Chiral two-photon Rabi model: lowest level of a sector

A doublet (σz = ±1, σ₊ = σ₋† = |↑⟩⟨↓|) couples to untruncated oscillators a and b. In units of a's quantum,
H = a†a + 2b†b + 0.5σz + 0.6(a²σ₊ + a†²σ₋) + 0.6(b†²σ₊ + b²σ₋).
Enclose the lowest energy E among the states that H connects to |0,0,↓⟩ (no quanta in a, none in b).

Bounds, which may include a small safety margin, are rounded outwards (lower ones down, upper ones up). Gaps, misses and percentage errors come from the printed numbers.

a²σ₊ annihilates |0,0,↓⟩, and b†²σ₊ and a†²σ₋ alternately generate |0,0,↓⟩, |0,2,↑⟩, |2,2,↓⟩, |2,4,↑⟩, |4,4,↓⟩, …. In this chain d(n) = ⟨n|H|n⟩ and β(n) = ⟨n−1|H|n⟩², counting sites from 0.
|2j,2j,↓⟩: d(2j) = 2j + 2(2j) − 0.5 = 6j − 0.5, β(2j) = 0.36(2j)(2j−1).
|2j,2j+2,↑⟩: d(2j+1) = 2j + 2(2j+2) + 0.5 = 6j + 4.5, β(2j+1) = 0.36(2j+2)(2j+1).
Thus d = −0.5, 4.5, 5.5, 10.5, 11.5, 16.5, 17.5, 22.5, … and β = 0, 0.72, 0.72, 4.32, 4.32, 10.8, 10.8, 20.16, ….

For any weight q > 0, a link can lower the energy by at most qψ(n)² + (β/q)ψ(n−1)², by a completed square. So H ≥ diag R, with R(n) = d(n) − q(n) − β(n+1)/q(n+1) and q(0) = 0. The weights q(2j) = 2.5(2j) and q(2j+1) = 2.5(2j+2) give
R(2j) = 6j − 0.5 − 2.5(2j) − 0.144(2j+1) = 0.712j − 0.644,
R(2j+1) = 6j + 4.5 − 2.5(2j+2) − 0.144(2j+1) = 0.712j − 0.644.
So R = −0.644, −0.644, 0.068, 0.068, 0.78, … and E ≥ R(0) = −0.644.

Now keep sites 0 to 3 exact. Beyond site 3, R(n) ≥ R(4) = 0.78 ≥ x = −0.6436, so there the pivots of H − x, eliminated inwards by p(n) = d(n) − x − β(n+1)/p(n+1), are at least q(n). From q(4) = 10, rounding down:
p(3): 11.1436 − 4.32/10 → 10.7116
p(2): 6.1436 − 4.32/10.7116 → 5.7402
p(1): 5.1436 − 0.72/5.7402 → 5.0181
p(0): 0.1436 − 0.72/5.0181 → 0.0001
All are positive, so E ≥ −0.6436. The state ψ = (200, −34, 5, −1) has Σψ² = 41182 and Σdψ² = −20000 + 5202 + 137.5 + 10.5 = −14650, and the links subtract 2(6800√0.72 + 170√0.72 + 5√4.32) ≥ 11849.2, so ⟨H⟩ ≤ (−14650 − 11849.2)/41182 ≤ −0.6434.

The coupling lowers the level by S = d(0) − E ≈ 0.143. Each row is a separate certificate, whose pivots keep more digits than the worked ones.
last site kept | lower (pivots) | upper (chain cut there) | gap/S | time
1 | −0.6441 | −0.6400 | 0.029 | 3 ms
2 | −0.64350 | −0.64325 | 0.0017 | 4 ms
3 | −0.6434821 | −0.6434725 | 6.7e-5 | 4 ms
4 | −0.64348080 | −0.64348029 | 3.6e-6 | 6 ms
5 | −0.643480750 | −0.643480729 | 1.5e-7 | 7 ms

The bound −0.644 misses by 0.36% of S, of which 86% is ⟨R⟩ − R(0) and 14% the dropped squares. Uncertified, ⟨a†a⟩ ≈ 0.00126, ⟨b†b⟩ ≈ 0.0569 and ⟨σz⟩ ≈ −0.944.

Second-order perturbation theory about site 0 gives −0.5 − 0.72/5 ≈ −0.64400, which is too low by 0.36% of S. Fourth order adds (0.72/5²)(0.72/5 − 0.72/6) ≈ 0.00069, and the sum, −0.64331, is too high by 0.12% of S.

With the couplings scaled by λ, new round weights, and the miss and S taken from each row's upper bound:
λ | bound from the least R | E | its miss/S
0.25 | −0.50900000 | [−0.50899735, −0.50899734] | 0.030%
0.5 | −0.5360000 | [−0.5359595, −0.5359594] | 0.11%
1.5 | −0.82400 | [−0.82258, −0.82257] | 0.44%
2 | −1.1000 | [−1.0784, −1.0783] | 3.8%